Single positivity conditions for spinless fermions on a graph of six sites and seven bonds

The c are fermion operators, and n = c†c. There are N particles. Enclose the lowest eigenvalue E₀ of
  H = 3n₁n₂ + 3n₁n₃ + 3n₂n₃ + 3n₃n₄ + 3n₃n₅ + 3n₃n₆ + 3n₅n₆ + (c†₁c₂ + c†₁c₃ + c†₂c₃ + c†₃c₄ + c†₃c₅ + c†₃c₆ + c†₅c₆ + h.c.); N = 4

Bounds are rounded outwards (lower ones down, upper ones up). Percentages come from the rounded numbers as printed.

H is unchanged by complex conjugation and the site permutations (1 5 2 6) and (1 2). Average the ground state over the group that these generate, and write ≃ between operators that then have equal means. Then H ≃ 4c†₁c₂ + 8c†₁c₃ + 2c†₃c₄ + 6n₁n₂ + 12n₁n₃ + 3n₃n₄. The aim is to write this as a constant plus positive multiples of operators P with ⟨P⟩ ≥ 0. Below, |A|² is A†A. The standard conditions D, Q and G are A†A for A made of cc, c†c† and c†c, while T1 and T2 are A†A + AA† for ccc and c†cc.

With inequalities on single sites and bonds, the operators are
  P₁ = Σn − 4 ≃ −4 + 4n₁ + n₃ + n₄ (mean 0)
  P₂ = (1 − n₁)(1 − n₂) = 1 − n₁ − n₂ + n₁n₂ ≃ 1 − 2n₁ + n₁n₂ (Q)
  P₃ = |n₁(1 − n₂) + c†₁c₂|² = n₁ + n₂ − 2n₁n₂ + (c†₁c₂ + h.c.) ≃ 2n₁ + 2c†₁c₂ − 2n₁n₂
  P₄ = n₁n₃ (D)
  P₅ = (1 − n₁)(1 − n₃) = 1 − n₁ − n₃ + n₁n₃ (Q)
  P₆ = |n₁(1 − n₃) + 2c†₁c₃|² = n₁ + 4n₃ − 5n₁n₃ + (2c†₁c₃ + h.c.) ≃ n₁ + 4n₃ + 4c†₁c₃ − 5n₁n₃
  P₇ = (1 − n₃)(1 − n₄) = 1 − n₃ − n₄ + n₃n₄ (Q)
  P₈ = |3n₃(1 − n₄) + c†₃c₄|² = 9n₃ + n₄ − 10n₃n₄ + (3c†₃c₄ + h.c.) ≃ 9n₃ + n₄ + 6c†₃c₄ − 10n₃n₄
  P₉ = |5n₃(1 − n₄) + c†₃c₄|² = 25n₃ + n₄ − 26n₃n₄ + (5c†₃c₄ + h.c.) ≃ 25n₃ + n₄ + 10c†₃c₄ − 26n₃n₄
Then 44H ≃ 274P₁ + 440P₂ + 88P₃ + 488P₄ + 480P₅ + 88P₆ + 288P₇ + 13P₈ + P₉ − 112, so E₀ ≥ −28/11 ≥ −2.5455.

Allowing triangles too, the new operators are
  P₁₀ = n₃n₄ (D)
  P₁₁ = |2n₃(1 − n₄) + c†₃c₄|² = 4n₃ + n₄ − 5n₃n₄ + (2c†₃c₄ + h.c.) ≃ 4n₃ + n₄ + 4c†₃c₄ − 5n₃n₄
  P₁₂ = |c₁ + c₂ + 2c₃|² = n₁ + n₂ + 4n₃ + (c†₁c₂ + 2c†₁c₃ + 2c†₂c₃ + h.c.) ≃ 2n₁ + 4n₃ + 2c†₁c₂ + 8c†₁c₃
  P₁₃ = n₁n₂n₃ + (1 − n₁)(1 − n₂)(1 − n₃) = 1 − n₁ − n₂ − n₃ + n₁n₂ + n₁n₃ + n₂n₃ ≃ 1 − 2n₁ − n₃ + n₁n₂ + 2n₁n₃ (T1)
Then 7H ≃ 21P₁ + 14P₂ + 7P₃ + 24P₇ + P₈ + 17P₁₀ + 2P₁₁ + 7P₁₂ + 42P₁₃ + 4, so E₀ ≥ 4/7 ≥ 0.5714.

For an upper bound, take the state (unnormalized; a ket lists its sites' occupations, and its own creation operators stand in the order of those sites):
  |111010⟩ − |111001⟩ − 6|110110⟩ + 6|110101⟩ + 2|101110⟩ − 2|101101⟩ + |101011⟩ − 6|100111⟩ − 2|011110⟩ + 2|011101⟩ − |011011⟩ + 6|010111⟩ on sites 1, 2, 3, 4, 5 and 6, with ⟨c†₁c₂⟩ = ⟨c†₅c₆⟩ = −45/164, ⟨c†₁c₃⟩ = ⟨c†₂c₃⟩ = ⟨c†₃c₄⟩ = ⟨c†₃c₅⟩ = ⟨c†₃c₆⟩ = −6/41, ⟨n₁n₂⟩ = ⟨n₅n₆⟩ = 37/82, ⟨n₁n₃⟩ = ⟨n₂n₃⟩ = ⟨n₃n₅⟩ = ⟨n₃n₆⟩ = 11/164, ⟨n₃n₄⟩ = 4/41
This gives 4·(−45/164) + 10·(−6/41) = −105/41 from the hopping and 6·(37/82) + 12·(11/164) + 3·(4/41) = 156/41 from the interaction. So ⟨H⟩ = 51/41 ≤ 1.2440.

Hence 0.5714 ≤ E₀ ≤ 1.2440, a gap of 26% of the energy that the trial state gains by hopping (2.561). Numerically (uncertified) E₀ ≈ 1.2074, so the lower bound has 95% of the slack.